A donor off centre in a square quantum well in a magnetic field

An electron between hard walls at z = 0 and 1.5 has H = ½(p + A)² − 1/r, with r measured from z = 0.5625 on the axis, and A = (−y, x), in effective atomic units. In the continuum, enclose E, the lowest level with L_z = 0, measured from (2/9)π² + 1.

Bounds are rounded outwards (lower ones down, upper ones up), with the costs Δ rounded down, and θ and the lowest K up. Percentages come from the printed bounds, and the one after “at most” is rounded up.

With ρ the distance in the plane, 1/r ≤ 1/ρ, and dropping the diamagnetic term gives the two-dimensional level n = 1/2, E ≥ −2 − 1, the last term being B(L_z − 1)/2.

Subband n is sin(nπz/1.5). The next six subbands, 2, 3, 4, 5, 6 and 7, cost 3, 8, 15, 24, 35 and 48 times (2/9)π² more than the lowest, or at least Δ = 6.57, 17.5, 32.8, 52.6, 76.7 and 105. Hydrogen's ground state and the diamagnetic inequality give ⟨1/r⟩ ≤ √(2⟨K⟩) for the whole kinetic energy K. The ratio of that bound to K's excess over the threshold falls as K grows. So in the higher subbands it is greatest at their lowest K, about 9.78, where it's √19.56/6.57 ≤ θ = 0.68. So 0.32Δ is left after the attraction. Let V(ρ) be the elements of 1/r from the lowest subband, with V₁ the diagonal one. Keeping that subband alone, the planar well of depth V₁ bounds E from above. Completing a square with each higher subband's remaining cost gives the deeper well W = V₁ + ΣV²/(0.32Δ), which bounds it from below. The table shows three of the V. Its W sums five, unrounded, and charges the rest of the variance to the sixth Δ.
ρ | 1/ρ | V₁ | V to 2 | V to 3 | V to 4 | variance of 1/r | W | 0.71/ρ + 0.27 + 0.5ρ²
0.06 | 16.7 | 5.81 | 2.5 | −1.5 | −2.4 | 19 | 9.88 | 12.1
0.09 | 11.1 | 4.92 | 1.9 | −1.2 | −1.6 | 8.7 | 7.12 | 8.16
0.1 | 10.0 | 4.70 | 1.7 | −1.1 | −1.4 | 7.0 | 6.54 | 7.38
0.2 | 5.00 | 3.28 | 0.85 | −0.57 | −0.50 | 1.3 | 3.70 | 3.84
0.3 | 3.33 | 2.53 | 0.48 | −0.34 | −0.21 | 0.40 | 2.67 | 2.68
0.4 | 2.50 | 2.06 | 0.30 | −0.22 | −0.094 | 0.15 | 2.11 | 2.13
0.5 | 2.00 | 1.74 | 0.19 | −0.15 | −0.046 | 0.062 | 1.76 | 1.82
0.8 | 1.25 | 1.17 | 0.069 | −0.054 | −0.0063 | 0.0077 | 1.17 | 1.48
1 | 1.00 | 0.954 | 0.039 | −0.032 | −0.0017 | 0.0026 | 0.955 | 1.48
2 | 0.500 | 0.494 | 0.0059 | −0.0049 | 2.6e-4 | 6.0e-5 | 0.494 | 2.63
The last column is proved to exceed W, so E ≥ −1 − 0.27 − 0.71²/(2·0.5²) ≥ −2.28. The mean squared separation along z is 2.25·(19/192 − 0.5/π²) ≈ 0.10867, so far out V₁ ≈ 1/ρ − 0.0543/ρ³.

Fine staircases put V₁'s level between −1.601 and −1.590, so E ≤ −1.590. All the V² add up to the variance of 1/r in the lowest subband, so W's sum can stop after a few terms, with the remainder charged to the next Δ:
terms | next Δ | lower | gap/binding | seconds
0 | 6.57 | −2.426 | 53% | 0.5
1 | 17.5 | −1.966 | 24% | 0.5
2 | 32.8 | −1.887 | 19% | 0.6
3 | 52.6 | −1.868 | 17% | 0.5
5 | 105 | −1.854 | 17% | 0.6
So one subband misses at most 17% of the binding energy, which is taken at the upper bound. The staircases' own error is 4.2% of the last gap.

The one-subband state has ⟨ρ⟩ ≈ 0.651 and ⟨V₁⟩ ≈ 1.81, and ⟨V²⟩/Δ is 0.33/6.57 ≈ 0.050 for 2, 0.13/17.5 ≈ 0.0074 for 3, 0.23/32.8 ≈ 0.0070 for 4, 0.015/52.6 ≈ 2.9e-4 for 5 and 0.055/76.7 ≈ 7.2e-4 for 6 (uncertified).

Scaling the whole geometry, with each E measured from its own subband:
width | θ | lower | upper | gap/binding
0.45 | 0.2 | −2.1725 | −2.1527 | 0.92%
0.9 | 0.4 | −1.9089 | −1.8440 | 3.5%
1.2 | 0.54 | −1.831 | −1.702 | 7.6%
1.5 | 0.68 | −1.854 | −1.590 | 17%
1.8 | over 0.75 | not tried | – | –